The low levels of He₆H₂¹³⁺ as a piece of the diamond lattice

Nuclei 1–8, of charges 2, 1, 2, 2, 2, 2, 1, 2, are fixed at (0,2,3), (1,3,4), (2,2,1), (2,4,3), (3,1,0), (3,3,2), (4,0,1) and (5,1,2), in units of 1.2/√3. An electron in ℝ³, at distances r₁, …, r₈ from them, has H = −½Δ − 2/r₁ − 1/r₂ − 2/r₃ − 2/r₄ − 2/r₅ − 2/r₆ − 1/r₇ − 2/r₈ in atomic units. Which levels lie below −6.30125, and in what order?

Bounds are rounded outwards (lower ones down, upper ones up). Gaps come from the printed bounds.

The point group C₂ makes the sites within {1,8}, {2,7}, {3,6} and {4,5} equivalent. Its 2 symmetry sectors are named here by a function that belongs to each, about the centroid, (s) being the invariant one. The second level of (s) is called 2(s). One s orbital on each of the 8 sites spans 4×(s) and 4×(x), and the 24 p orbitals span 12×(s) and 12×(x).

The table gives the distances Rᵢⱼ and, from their unrounded values, the potential of the other charges Zⱼ and ⟨H⟩ (rounded up) in each nucleus's own 1s orbital.
site | to 1 | to 2 | to 3 | to 4 | to 5 | to 6 | to 7 | to 8 | Σ Zⱼ/Rᵢⱼ | 1s energy
1 | 0 | 1.2 | 1.96 | 1.96 | 3.02 | 2.30 | 3.39 | 3.6 | 5.26 | −7.22
2 | 1.2 | 0 | 2.30 | 1.2 | 3.39 | 1.96 | 3.6 | 3.39 | 6.68 | −6.41
3 | 1.96 | 2.30 | 0 | 1.96 | 1.2 | 1.2 | 1.96 | 2.30 | 7.19 | −9.09
4 | 1.96 | 1.2 | 1.96 | 0 | 3.02 | 1.2 | 3.39 | 3.02 | 6.16 | −8.08

By Birman–Schwinger, the levels below −(3.55)²/2 are as many as the eigenvalues above 3.55 of Σ ZᵢPᵢₙ/n, where Zᵢ is site i's charge and Pᵢₙ projects on its shell n of Sturmians (hydrogen orbitals with exponent 3.55) in the inner product of −½Δ + 6.30125. Past shell N, replacing 1/n by 0 can only lower that count, and by 1/(N+1) only raise it. The larger count is finite once 14/(N+1) < 3.55, from N = 3 on. Interval arithmetic gives these numbers of levels in each sector, and of states in all:
N | (s) | (x) | states | time
2 | ≥0 | ≥0 | ≥0 | 8 ms
3 | 1–46 | 0–45 | 1–91 | 30 ms
4 | 1–9 | 0–8 | 1–17 | 60 ms
6 | 2–4 | 2–5 | 4–9 | 0.3 s
8 | 4 | 3 | 7 | 1.5 s
So exactly 7 states, not counting spin, lie below −6.30125.

Moving the exponent from 3.55 until a count changes encloses each level E.
level | N=4 (0.5 s) | N=6 (1.2 s) | N=8 (5.6 s) | functions | last gap/(−E)
1(s) | [−11.0, −7.5] | [−9.93, −9.20] | [−9.8, −9.6] | 816 | 2%
2(s) | [−10.1, −5.2] | [−8.36, −6.69] | [−7.96, −7.48] | 816 | 6%
3(s) | [−9.91, −5.04] | [−8.02, −6.23] | [−7.59, −7.05] | 816 | 8%
4(s) | [−7.95, −4.42] | [−6.80, −5.73] | [−6.63, −6.40] | 816 | 4%
1(x) | [−10.5, −6.1] | [−9.05, −7.72] | [−8.80, −8.46] | 816 | 4%
2(x) | [−9.96, −5.60] | [−8.29, −7.02] | [−8.01, −7.69] | 816 | 4%
3(x) | [−9.83, −4.10] | [−7.79, −5.50] | [−7.23, −6.41] | 816 | 13%
Of 12 pairs of levels in different sectors, these columns order 0, 5 and 9. N = 8 proves 1(s) < 1(x) < (2(x), 2(s), 3(s), 3(x), 4(s), not fully ordered).

The counts are also what Lehmann's method needs. If (H−λ)(H+6.30125) is negative on the span of m independent trial functions of a sector, the top m of its counted levels lie above λ. With Ritz's upper bounds, even-tempered s, p, d and f Gaussians of that symmetry give
1(s) in [−9.724999, −9.724916], 2(s) in [−7.79163, −7.79148], 3(s) in [−7.40730, −7.40684] and 4(s) in [−6.5707, −6.5623] (608 functions, 106 s);
1(x) in [−8.680028, −8.679928], 2(x) in [−7.88921, −7.88891] and 3(x) in [−6.95865, −6.95818] (608 functions, 108 s).
Taking the better of each pair of bounds, 1(s) < 1(x) < 2(x) < 2(s) < 3(s) < 3(x) < 4(s).

The first excitation, to 1(x), costs between 1.04 and 1.05.

With all lengths times 0.5, N = 8 gives 1(s) in [−16.779, −16.711], 1(x) in [−13.87, −13.74], 2(x) in [−12.36, −12.24], 2(s) in [−11.81, −11.68], 3(s) in [−10.60, −10.42], 3(x) in [−9.08, −8.91] and 4(s) in [−9.70, −9.56]. So on the way 3(x) crosses 4(s).